Testing a local energy with a kink for a quadratic-plus-sextic potential on the line

(a) A particle on the line has H = −d²/dx² + V with V = 9x⁶ + x²/4 (ħ²/2m = 1). E₀ is its lowest energy. It is claimed that ξ = exp(|x| − 7x²/4 − |x|³/12) has Hξ/ξ ≥ C = 62/25 for x ≠ 0, and hence that E₀ ≥ C. Check the argument and its conclusion.
(b) As in (a), with V = 9x⁶ + x²/2, ξ = exp(|x| − 29x²/16 + |x|³/12) and C = 322/125.
(c) As in (a), with V = 9x⁶ + x², ξ = exp(|x| − 11x²/6 + |x|³/18) and C = 8/3.

Bounds are rounded outwards (lower ones down, upper ones up). Gaps and percentages come from the rounded numbers as printed.

(a) The ground state has no node, so work among even states. By symmetry all formulas are written for x > 0.

With W = −ξ′/ξ = x²/4 + 7x/2 − 1 and U = V + W′ − W²,
  W′ = x/2 + 7/2 and W² = x⁴/16 + 7x³/4 + 47x²/4 − 7x + 1
  U = 9x⁶ − x⁴/16 − 7x³/4 − 23x²/2 + 15x/2 + 5/2
  U − 62/25 = (x − 3/4)²(9x⁴ + 27x³/2 + 121x²/8 + 427x/32 + 1/128) + 3x/512 + 799/51200 ≥ 0
so the premise is right. But W jumps from 1 to −1 at the origin, which adds −2δ(x) to U. The argument proves only H + 2δ(x) ≥ 62/25.

The state ψ = e^(−ax²/2) has ⟨xⁿ⁺²⟩/⟨xⁿ⟩ = (n + 1)/(2a), and kinetic energy a/2. So ⟨H⟩ = a/2 + 135/(8a³) + 1/(8a), which has a minimum near a = 3.19, and a = 3 gives E₀ ≤ 3/2 + 5/8 + 1/24 = 13/6 < 2.167. That is less than C, so the conclusion is false.

A valid lower bound. For real W(x), integrating ‖ψ′ + Wψ‖² by parts gives H = A†A + U, with A = d/dx + W and U = V + W′ − W² (W(0) = 0 leaves no boundary term). As A†A ≥ 0, E₀ ≥ inf U, and a number lies under U if the difference can be written with no negative term. With W = kx³ + bx² + ax, U = (9 − k²)x⁶ − 2bkx⁵ − (2ak + b²)x⁴ − 2abx³ + (−a² + 3k + 1/4)x² + 2bx + a, and inf U is largest near a = 2.11, b = −0.670 and k = 2.40. For W = 37x³/16 − 9x²/16 + 33x/16,
  W′ = 111x²/16 − 9x/8 + 33/16 and W² = 1369x⁶/256 − 333x⁵/128 + 2523x⁴/256 − 297x³/128 + 1089x²/256
  U = 935x⁶/256 + 333x⁵/128 − 2523x⁴/256 + 297x³/128 + 751x²/256 − 9x/8 + 33/16
  U − 39/20 = (x − 1/5)²[(x − 4/5)²(935x²/256 + 317x/32 + 885403/305920) + (685783/305920)(x − 1013/1565)²] + 1573x/40000 + 671/800000 ≥ 0
so E₀ ≥ 39/20 = 1.95.

So 1.950 ≤ E₀ ≤ 2.167, a gap of 11% of the zero-point energy. Numerically (uncertified) E₀ ≈ 2.0271. On the same scale the lower bound misses it by 3.8%, and the upper by 6.9%. C = 2.48 lies above the numerical E₀ by 22% of that scale.

(b) With W = −ξ′/ξ = −x²/4 + 29x/8 − 1 and U = V + W′ − W²,
  W′ = 29/8 − x/2 and W² = x⁴/16 − 29x³/16 + 873x²/64 − 29x/4 + 1
  U = 9x⁶ − x⁴/16 + 29x³/16 − 841x²/64 + 27x/4 + 21/8
  U − 322/125 = x(x − 7/10)²(9x³ + 63x²/5 + 5267x/400 + 14073/1000) + (219/2000)(x − 2/3)² + 23x/100000 + 1/3000 ≥ 0
so the premise is right. But W jumps from 1 to −1 at the origin, which adds −2δ(x) to U. The argument proves only H + 2δ(x) ≥ 322/125.

The state ψ = e^(−ax²/2) has ⟨xⁿ⁺²⟩/⟨xⁿ⟩ = (n + 1)/(2a), and kinetic energy a/2. So ⟨H⟩ = a/2 + 135/(8a³) + 1/(4a), which has a minimum near a = 3.21, and a = 3 gives E₀ ≤ 3/2 + 5/8 + 1/12 = 53/24 < 2.209. That is less than C, so the conclusion is false.

A valid lower bound. With W = kx³ + bx² + ax, U = (9 − k²)x⁶ − 2bkx⁵ − (2ak + b²)x⁴ − 2abx³ + (−a² + 3k + 1/2)x² + 2bx + a, and inf U is largest near a = 2.15, b = −0.667 and k = 2.38. For W = 19x³/8 − 5x²/8 + 17x/8,
  W′ = 57x²/8 − 5x/4 + 17/8 and W² = 361x⁶/64 − 95x⁵/32 + 671x⁴/64 − 85x³/32 + 289x²/64
  U = 215x⁶/64 + 95x⁵/32 − 671x⁴/64 + 85x³/32 + 199x²/64 − 5x/4 + 17/8
  U − 2 = (x − 1/5)²[x(x − 4/5)²(215x/64 + 155/16) + (713/160)(x − 253/310)² + 33463/496000] + 9x/1250 + 143/40000 ≥ 0
so E₀ ≥ 2.

So 2.000 ≤ E₀ ≤ 2.209, a gap of 10% of the zero-point energy. Numerically (uncertified) E₀ ≈ 2.0709. On the same scale the lower bound misses it by 3.4%, and the upper by 6.7%. C = 2.576 lies above the numerical E₀ by 24% of that scale.

(c) With W = −ξ′/ξ = −x²/6 + 11x/3 − 1 and U = V + W′ − W²,
  W′ = 11/3 − x/3 and W² = x⁴/36 − 11x³/9 + 124x²/9 − 22x/3 + 1
  U = 9x⁶ − x⁴/36 + 11x³/9 − 115x²/9 + 7x + 8/3
  U − 8/3 = 9x⁶ − x⁴/36 + 11x³/9 − 115x²/9 + 7x = x²(x − 2/3)²(9x² + 12x + 431/36) + (320/27)x(x − 733/960)² + 7031x/77760 ≥ 0
so the premise is right. But W jumps from 1 to −1 at the origin, which adds −2δ(x) to U. The argument proves only H + 2δ(x) ≥ 8/3.

The state ψ = e^(−ax²/2) has ⟨xⁿ⁺²⟩/⟨xⁿ⟩ = (n + 1)/(2a), and kinetic energy a/2. So ⟨H⟩ = a/2 + 135/(8a³) + 1/(2a), which has a minimum near a = 3.25, and a = 3 gives E₀ ≤ 3/2 + 5/8 + 1/6 = 55/24 < 2.292. That is less than C, so the conclusion is false.

A valid lower bound. With W = kx³ + bx² + ax, U = (9 − k²)x⁶ − 2bkx⁵ − (2ak + b²)x⁴ − 2abx³ + (−a² + 3k + 1)x² + 2bx + a, and inf U is largest near a = 2.24, b = −0.662 and k = 2.33. For W = 59x³/25 − 19x²/25 + 57x/25,
  W′ = 177x²/25 − 38x/25 + 57/25 and W² = 3481x⁶/625 − 2242x⁵/625 + 7087x⁴/625 − 2166x³/625 + 3249x²/625
  U = 2144x⁶/625 + 2242x⁵/625 − 7087x⁴/625 + 2166x³/625 + 1801x²/625 − 38x/25 + 57/25
  U − 25/12 = (x − 3/4)²[(x − 1/4)²(2144x²/625 + 1306x/125 + 601/125) + 4x²/125 + x/20] + (1/8)(x − 9/20)² + x/16000 + 223/96000 ≥ 0
so E₀ ≥ 25/12 > 2.083.

So 2.083 ≤ E₀ ≤ 2.292, a gap of 9.7% of the zero-point energy. Numerically (uncertified) E₀ ≈ 2.1572. On the same scale the lower bound misses it by 3.4%, and the upper by 6.2%. C ≈ 2.6667 lies above the numerical E₀ by 24% of that scale.